A ground-state bootstrap for a spin-½ chain with XXZ, ZXX, XYY, YYX and X terms

Each site n ∈ ℤ has a spin ½, with Pauli matrices Xₙ, Yₙ, Zₙ, and

H = Σₙ [−XₙXₙ₊₁Zₙ₊₂ − ZₙXₙ₊₁Xₙ₊₂ − XₙYₙ₊₁Yₙ₊₂ − YₙYₙ₊₁Xₙ₊₂ − 0.5 Xₙ].

Without a trial state, bound ⟨Zₙ⟩ and the energy per site, e, in every translation-invariant ground state.

Bounds are rounded outwards (lower ones down, upper ones up). Widths and percentages come from the printed bounds.

A ground state is stationary and no local operator A can lower its energy, so ⟨[H, A]⟩ = 0 and ⟨A†[H, A]⟩ ≥ 0. Here

[H, Xₙ] = 2i(−Xₙ₋₂Xₙ₋₁Yₙ + Xₙ₋₂Yₙ₋₁Zₙ + Xₙ₋₁ZₙYₙ₊₁ + Yₙ₋₁ZₙXₙ₊₁ − YₙXₙ₊₁Xₙ₊₂ + ZₙYₙ₊₁Xₙ₊₂),
[H, Yₙ] = 2i(−0.5Zₙ + Xₙ₋₂Xₙ₋₁Xₙ − Yₙ₋₂Yₙ₋₁Zₙ − Zₙ₋₂Xₙ₋₁Zₙ − Xₙ₋₁ZₙZₙ₊₁ − Zₙ₋₁ZₙXₙ₊₁ + XₙXₙ₊₁Xₙ₊₂ − ZₙXₙ₊₁Zₙ₊₂ − ZₙYₙ₊₁Yₙ₊₂),
[H, Zₙ] = 2i(0.5Yₙ − Xₙ₋₂Yₙ₋₁Xₙ + Yₙ₋₂Yₙ₋₁Yₙ + Zₙ₋₂Xₙ₋₁Yₙ − Xₙ₋₁XₙYₙ₊₁ + Xₙ₋₁YₙZₙ₊₁ − Yₙ₋₁XₙXₙ₊₁ + Zₙ₋₁YₙXₙ₊₁ − XₙYₙ₊₁Xₙ₊₂ + YₙXₙ₊₁Zₙ₊₂ + YₙYₙ₊₁Yₙ₊₂).

A semidefinite program over locally translation-invariant density matrices on four spins gives only ⟨Zₙ⟩ ≥ −1. Each line adds one equation, or the real part of one inequality, rescaled and with its strings translated to the origin. It was picked for its gain and brevity, from up to 12 violated ones tried at that step. Its value at the previous optimum and the program's new bound follow.
- A = X₁Y₂: ⟨X₁Z₂ − 2Z₁Z₂ + 2X₁X₃ + 2Z₁X₃ − 2Z₁Z₃ + 2X₁X₂X₃X₄ − 2X₁X₂Y₃Y₄ + 2X₁Y₂Z₃Y₄ − 2X₁Z₂X₃Z₄ − 2X₁Z₂Y₃Y₄⟩ = 0 (was −4.00), and now ⟨Zₙ⟩ ≥ −0.817.
- A = Y₁ − iZ₁X₂: ⟨X₁ + 2Z₁ + 2X₁X₂Z₃ + X₁Y₂Y₃ + 2Y₁Y₂X₃ + 3Z₁X₂X₃ + Y₁Y₂X₄ + Z₁X₂X₄⟩ ≥ 0 (was −3.14), and now ⟨Zₙ⟩ ≥ −0.750.
- A = Y₁: ⟨Z₁ − 4X₁X₂X₃ + 2X₁Z₂Z₃ + 2Y₁Y₂Z₃ + 4Z₁X₂Z₃ + 2Z₁Y₂Y₃ + 2Z₁Z₂X₃⟩ = 0 (was −4.28), and now ⟨Zₙ⟩ ≥ −0.707.
- A = Y₁X₂: ⟨Z₁X₂ − 2Z₁Z₂ + 2X₁X₃ + 2X₁Z₃ − 2Z₁Z₃ + 2X₁X₂X₃X₄ − 2Y₁Y₂X₃X₄ − 2Y₁Y₂Z₃X₄ + 2Y₁Z₂Y₃X₄ − 2Z₁X₂Z₃X₄⟩ = 0 (was −1.17), and now ⟨Zₙ⟩ ≥ −0.698.

Starting afresh from ⟨Zₙ⟩ ≤ 1:
- A = X₁Y₂: ⟨X₁Z₂ − 2Z₁Z₂ + 2X₁X₃ + 2Z₁X₃ − 2Z₁Z₃ + 2X₁X₂X₃X₄ − 2X₁X₂Y₃Y₄ + 2X₁Y₂Z₃Y₄ − 2X₁Z₂X₃Z₄ − 2X₁Z₂Y₃Y₄⟩ = 0 (was −4.00), and now ⟨Zₙ⟩ ≤ 0.817.
- A = Y₁: ⟨Z₁ − 4X₁X₂X₃ + 2X₁Z₂Z₃ + 2Y₁Y₂Z₃ + 4Z₁X₂Z₃ + 2Z₁Y₂Y₃ + 2Z₁Z₂X₃⟩ = 0 (was 2.53), and now ⟨Zₙ⟩ ≤ 0.776.
- A = Z₁Y₂: ⟨2X₁X₂ − Y₁Y₂ + 2Z₁X₂ + Z₁Z₂ + 2X₁X₃ − 2Y₁Y₃ + 2X₁Y₂X₃Y₄ − 2Y₁Y₂Y₃Y₄ − 2Z₁X₂X₃X₄ − 2Z₁X₂Y₃Y₄ + 2Z₁Z₂X₃Z₄ + 2Z₁Z₂Y₃Y₄⟩ = 0 (was 1.50), and now ⟨Zₙ⟩ ≤ 0.759.
- A = X₁X₂ + 2X₁Z₂ + 2Z₁X₂: ⟨2X₁ − Z₁ − 4X₁X₂X₃ + 9X₁X₂Z₃ + 9X₁Y₂Y₃ + 9Y₁Y₂X₃ + 9Z₁X₂X₃ − 4Z₁X₂Z₃ − 8Z₁Z₂Z₃ + 4X₁Y₂Y₄ + 4Y₁Y₃X₄⟩ ≥ 0 (was −1.97), and now ⟨Zₙ⟩ ≤ 0.755.

Starting afresh from e ≤ 2.296:
- A = X₁Y₂: ⟨X₁ + 8X₁X₂Z₃ + 6X₁Y₂Y₃ + 2Y₁Y₂X₃ + 4Z₁X₂X₃⟩ ≥ 0 (was −10.76), and now e ≤ 0.709.
- A = Z₁X₂: ⟨X₁ + 2X₁X₂Z₃ + 2X₁Y₂Y₃ + 6Y₁Y₂X₃ + 6Z₁X₂X₃⟩ ≥ 0 (was −5.89), and now e ≤ 0.340.
- A = X₂ + 2iY₁Z₂: ⟨12X₁ + 13X₁X₂Z₃ + 10X₁Y₂Y₃ + 4X₁Z₂X₃ + 18Y₁Y₂X₃ + 5Z₁X₂X₃ + 4Y₁Y₃X₄⟩ ≥ 0 (was −10.24), and now e ≤ 0.206.

The state may be averaged over complex conjugation and over the Pauli strings that commute with H, which settles many equations. With the remaining ones that fit the window (for single strings A within it), and the inequalities of all A on k adjacent spins, the bounds are as follows. Widths are those of e, relative to the estimate |e| ≈ 2.06743 from the trial state below.

spins | k | equations | ⟨Zₙ⟩ | e | width / |e| | time
3 | 1 | 1 | −0.994 to 0.993 | −3.019 to 0.145 | 153% | 0.05 s
4 | 2 | 5 | −0.669 to 0.718 | −2.296 to −0.101 | 106% | 0.09 s
5 | 3 | 22 | −0.507 to 0.439 | −2.1252 to −0.675 | 70% | 1 s
6 | 3 | 92 | −0.444 to 0.383 | −2.107 to −0.697 | 68% | 19 s

A matrix-product state of bond dimension 32 has ⟨Zₙ⟩ = 0.2444 and proves e ≤ −2.06743. On five spins:

conditions | ⟨Zₙ⟩
equations only | −0.579 to 0.579
equations, k = 1 | −0.579 to 0.575
equations, k = 2 | −0.570 to 0.555
equations, k = 3 | −0.507 to 0.439
e ≤ −2.06743 only | −0.025 to 0.354
equations, k = 3, e ≤ −2.06743 | 0.087 to 0.272

The interval from commutators, of width 0.946, is 2.5 times wider than the one from the trial energy, of width 0.379. On five spins positivity alone gives e ≥ −2.1313, and commutators raise that to −2.1252, closing about 10% of its gap to −2.06743. Without a trial state, the best bounds are −0.444 ≤ ⟨Zₙ⟩ ≤ 0.383 and −2.107 ≤ e ≤ −0.697. They come from the first table's row for six spins. The programs' certificates are not printed.